Is there a gap in a qubit chain with the move 001 ↔ 100?

Each site of an infinite chain has the states |0⟩, |1⟩, and H = Σhᵢ, where hᵢ acts on 3 consecutive sites as P₁ + P₂, with orthogonal projectors on
P₁: 3|001⟩ − 2|100⟩
P₂: |111⟩
Bound Δ, the infimum of the positive spectrum over all finite defects and domain walls between zero-energy states.

All bounds are rounded outwards (lower ones down, upper ones up). The percentage width comes from the printed bounds, as does the percentage after “at least”, which is rounded down.

The moves conserve the count N(1). Up to period 3, the repeating patterns on which no term acts are 0, 01 and 011.

Upper bounds. H maps a finite defect in such patterns only to other shapes and positions of it, and any positive level among these is at least Δ (z is the Bloch phase per step, tried at ±1). A search of hundreds of defects for low levels gave this example:
- …000 1 000… only hops, in steps of 2. On it 13H = 13 − 6z − 6z⁻¹. At z = 1 this is 1/13.

On 4 sites, h₁+h₂ splits the strings on which it acts into connected classes:
0001 0100 (and 1 more with this spectrum): [[9,−6], [−6,4]]/13, eigenvalues 0, 1
0011 1001 1100: [[9,−6,0], [−6,13,−6], [0,−6,4]]/13, eigenvalues 0, 7/13, 19/13
0111 (and 1 more with this spectrum): 1
1111: 2

On 5 sites, h₁+h₂+h₃ has these classes:
00001 00100 10000 (and 3 more with this spectrum): [[9,−6,0], [−6,13,−6], [0,−6,4]]/13, eigenvalues 0, 7/13, 19/13
00010 01000: [[9,−6], [−6,4]]/13, eigenvalues 0, 1
00111 10011 11001 11100: [[22,−6,0,0], [−6,13,−6,0], [0,−6,13,−6], [0,0,−6,17]]/13, characteristic polynomial (x − 1)(x − 2)(169x² − 338x + 97), eigenvalues (13 − 6√2)/13, 1, (13 + 6√2)/13, 2
01110 (and 2 more with this spectrum): 1
01111 (and 1 more with this spectrum): 2
11111: 3

Lower bounds. Let εₘ be the least nonzero level of m consecutive terms with open ends. Terms more than 2 apart commute, so their products are ≥ 0, and ‖h‖ ≤ 1. Squaring the block and adding its translates, as Knabe did, then gives Δ ≥ (mεₘ − 2²)/(m − 2), which no length below makes positive. More flexibly, a semidefinite program makes Σᵢⱼhᵢhⱼ/(m − |i − j|) − γΣhᵢ/m + Y⊗1 − 1⊗Y ≥ 0 on the block, where Y acts on the excited states of m − 1 terms, within each class of strings that they connect. Over all translates Y cancels and only distant products are missing, so H² ≥ γH and Δ ≥ γ.
m | largest matrix | εₘ ≥ | in the class of | unknowns in Y | γ | seconds
3 | 4 | 0.3472 | 00111 | 8 | fails (≈ −0.13) | 0.03
4 | 6 | 0.3472 | 000011 | 29 | fails (≈ −0.010) | 0.04
5 | 10 | 0.2053 | 0000111 | 89 | 0.0625 | 0.3
6 | 15 | 0.2053 | 00000111 | 265 | 0.0723 | 0.6
7 | 21 | 0.1508 | 000000111 | 764 | 0.0758 | 2
8 | 35 | 0.1508 | 0000000111 | 2185 | 0.07619 | 6
9 | 56 | 0.1245 | 00000000111 | 6227 | 0.07679 | 68

What mattered at m = 7. Each version of that inequality is limited by a worst block state (uncertified), whose products at distance 0, 1, … add up to about the best γ, in units of its energy. With Y = 0 it has 17, 3, 41, 2, 28, 1, 8% of its energy on successive terms, whereas Y forces equal shares.
version | % of its energy in the leading parts of h | products by distance | γ
Y = 0 | P₁: 74, P₂: 26 | 1.000, −0.102, −1.076, 0.005, 0.017, 0.0003, 0.001 | none
no products beyond distance 2 | P₁: 87, P₂: 13 | 1.0000, −0.1921, −0.7532 | 0.0547
full | P₁: 96, P₂: 4 | 1.0000, −0.0361, −0.8913, 0.0003, 0.0029, 0.0001, ≈0 | 0.0758

So 0.07679 ≤ Δ ≤ 1/13, a width of 0.17% of the upper bound. The level ε₉ exceeds Δ by at least 61%.